Handy–Bessis bounds for a linear rotor in the potential −15 cos θ + 40 cos²θ, with M = 0

A linear rigid rotor at an angle θ to a field has H = J² + V, with V = −15 cos θ + 40 cos²θ, in units of its rotational constant. Its angular momentum about the field is M = 0, and J is not truncated. Bound the lowest level of this sector, E₀.

Bounds, including derived ones, are rounded outwards (lower ones down, upper ones up). Widths and widening factors come from the printed numbers.

Let z = cos θ, with a prime for d/dz. The lowest state has no node, so μₜ = ∫zᵗψ dz are the moments of a positive measure. For a test function h, (H − E)h = R with
  R = (z² − 1)h″ + 2zh′ + (40z² − 15z − E)h.
At E = E₀, ∫Rψ dz = 0. Taking h = zᵗ gives
  40μₜ₊₂ − 15μₜ₊₁ + [t(t + 1) − E]μₜ − t(t − 1)μₜ₋₂ = 0
With μ₀ = 1, in terms of E and μ₁,
  μ₂ = 0.025E + 0.375μ₁
  μ₃ = (3E + 29μ₁ + 8Eμ₁)/320
  μ₄ = (640 − 3E + 8E² − 285μ₁ + 240Eμ₁)/12800
  μ₅ = (1920 − 297E + 48E² + 11721μ₁ + 184Eμ₁ + 64E²μ₁)/102400
  μ₆ = (−73600 + 31865E − 584E² + 64E³ + 682215μ₁ − 37920Eμ₁ + 2880E²μ₁)/4096000

Their Hankel matrix must be positive, also when weighted by 1 − z². For instance,
  μ₂ − μ₁² = 0.025E + 0.375μ₁ − μ₁² ≥ 0
  μ₂μ₄ − μ₃² = (80E − 6E² + E³ + 1200μ₁ − 150Eμ₁ + 15E²μ₁ − 1060μ₁² + 160Eμ₁² − 40E²μ₁²)/64000 ≥ 0
Where that fails, some h has R > 0, which the integral above forbids at E₀. At E = 2.7,
  h = z⁴ − z³ − z² + 0.5z + 0.57
  h′ = 4z³ − 3z² − 2z + 0.5
  h″ = 12z² − 6z − 2
  R = 40z⁶ − 55z⁵ − 7.7z⁴ + 25.7z³ − 2.9z + 0.461
R is positive for −1 < z < 1, with minimum 0.055 at z ≈ 0.221. As h > 0 too, the local energy E + R/h exceeds E, and E₀ > 2.7 (Barta).
At E = 3.91,
  h = z⁸ − 5z⁷ − 3z⁶ + 13.4z⁵ + 7.7z⁴ − 14.93z³ − 10.3z² + 6.5z + 5.227
  h′ = 8z⁷ − 35z⁶ − 18z⁵ + 67z⁴ + 30.8z³ − 44.79z² − 20.6z + 6.5
  h″ = 56z⁶ − 210z⁵ − 90z⁴ + 268z³ + 92.4z² − 89.58z − 20.6
  R = 40z¹⁰ − 215z⁹ + 23.09z⁸ + 320.55z⁷ − 63.27z⁶ − 153.094z⁵ + 25.843z⁴ + 25.7163z³ − 2.347z² − 1.24z + 0.16243
R is positive for −1 < z < 1, with minimum 0.0097 at z ≈ 0.166. Also h > 0, so E₀ > 3.91.
At E = 8,
  h = −z⁴ + 2z³ + 3z² − 1.6z − 1.3
  h′ = −4z³ + 6z² + 6z − 1.6
  h″ = −12z² + 12z + 6
  R = −40z⁶ + 95z⁵ + 78z⁴ − 101z³ − 22z² + 17.1z + 4.4
R is positive for −1 < z < 1, with minimum 0.39 at z ≈ −0.294. Here h changes sign at z ≈ −0.524 and 0.809. Kept only where h < 0, so that hR < 0, the test function is a trial state of energy below E, so E₀ < 8.
At E = 4.04,
  h = −z⁸ + 40z⁷ + 20z⁶ − 110z⁵ − 61z⁴ + 122z³ + 84.8z² − 52.7z − 42.24
  h′ = −8z⁷ + 280z⁶ + 120z⁵ − 550z⁴ − 244z³ + 366z² + 169.6z − 52.7
  h″ = −56z⁶ + 1680z⁵ + 600z⁴ − 2200z³ − 732z² + 732z + 169.6
  R = −40z¹⁰ + 1615z⁹ + 132.04z⁸ − 2621.6z⁷ + 25.2z⁶ + 1259.4z⁵ − 11.56z⁴ − 208.88z³ − 0.892z² + 9.108z + 1.0496
R is positive for −1 < z < 1, with minimum 0.056 at z ≈ 0.379. Here h changes sign at z ≈ −0.830, so E₀ < 4.04.
The table has the best bounds found as more moments are used, each with an exactly checked h. Diagonalization guides the search for E. The interval's width is relative to the first excitation energy in this sector, E₁ − E₀ ≈ 11.0.

moments up to | matrix size | E₀ | width | seconds
z² | 2 | [−1.5, 55.3] | 5.2 | 0.02
z⁴ | 3 | [0.2, 16.4] | 1.5 | 0.03
z⁶ | 4 | [3.0, 7.0] | 0.36 | 0.03
z⁸ | 5 | [3.61, 4.27] | 0.060 | 0.04
z¹⁰ | 6 | [3.929, 4.019] | 0.0082 | 0.05
z¹² | 7 | [3.9657, 3.9739] | 7.5×10⁻⁴ | 0.06
z¹⁴ | 8 | [3.96973, 3.97025] | 4.7×10⁻⁵ | 0.06
z¹⁶ | 9 | [3.969970, 3.969995] | 2.3×10⁻⁶ | 0.06
z²⁰ | 11 | [3.9699829, 3.9699830] | 9.1×10⁻⁹ | 0.1

With moments up to z⁸: leaving out the matrix weighted by 1 − z² widens the interval to [3.3, 4.27], by a factor of 1.5.

Let E* be the lowest level for M = 1. With test functions (1 − z²)^(1/2) h,
  R = (z² − 1)h″ + 4zh′ + (40z² − 15z + 2 − E)h
  40μₜ₊₂ − 15μₜ₊₁ + [(t + 1)(t + 2) − E]μₜ − t(t − 1)μₜ₋₂ = 0
  μ₂ = −0.05 + 0.025E + 0.375μ₁
  μ₃ = (−6 + 3E − 3μ₁ + 8Eμ₁)/320
  μ₄ = (742 − 67E + 8E² − 1485μ₁ + 240Eμ₁)/12800
At E = 4.9,
  h = −z⁶ + 40z⁵ + 30z⁴ − 70z³ − 50z² + 40z + 33.2
  h′ = −6z⁵ + 200z⁴ + 120z³ − 210z² − 100z + 40
  h″ = −30z⁴ + 800z³ + 360z² − 420z − 100
  R = −40z⁸ + 1615z⁷ + 548.9z⁶ − 1766z⁵ − 167z⁴ + 493z³ + 13z² − 34z + 3.72
R is positive for −1 < z < 1, with minimum 0.35 at z ≈ 0.160. Also h > 0, so E* > 4.9.
At E = 5.4,
  h = z⁶ − 2z⁵ − 1.5z⁴ + 3z³ + 2.1z² − 1.6z − 1.25
  h′ = 6z⁵ − 10z⁴ − 6z³ + 9z² + 4.2z − 1.6
  h″ = 30z⁴ − 40z³ − 18z² + 18z + 4.2
  R = 40z⁸ − 95z⁷ + 20.6z⁶ + 69.3z⁵ − 27.9z⁴ − 11.7z³ + 5.86z² − 0.21z + 0.05
R is positive for −1 < z < 1, with minimum 0.048 at z ≈ 0.0191. Here h changes sign at z ≈ −0.724, so E* < 5.4.
Moments up to z²⁰ put E* in [5.1669970, 5.1669971], and E* − E₀ in [1.1970140, 1.1970142].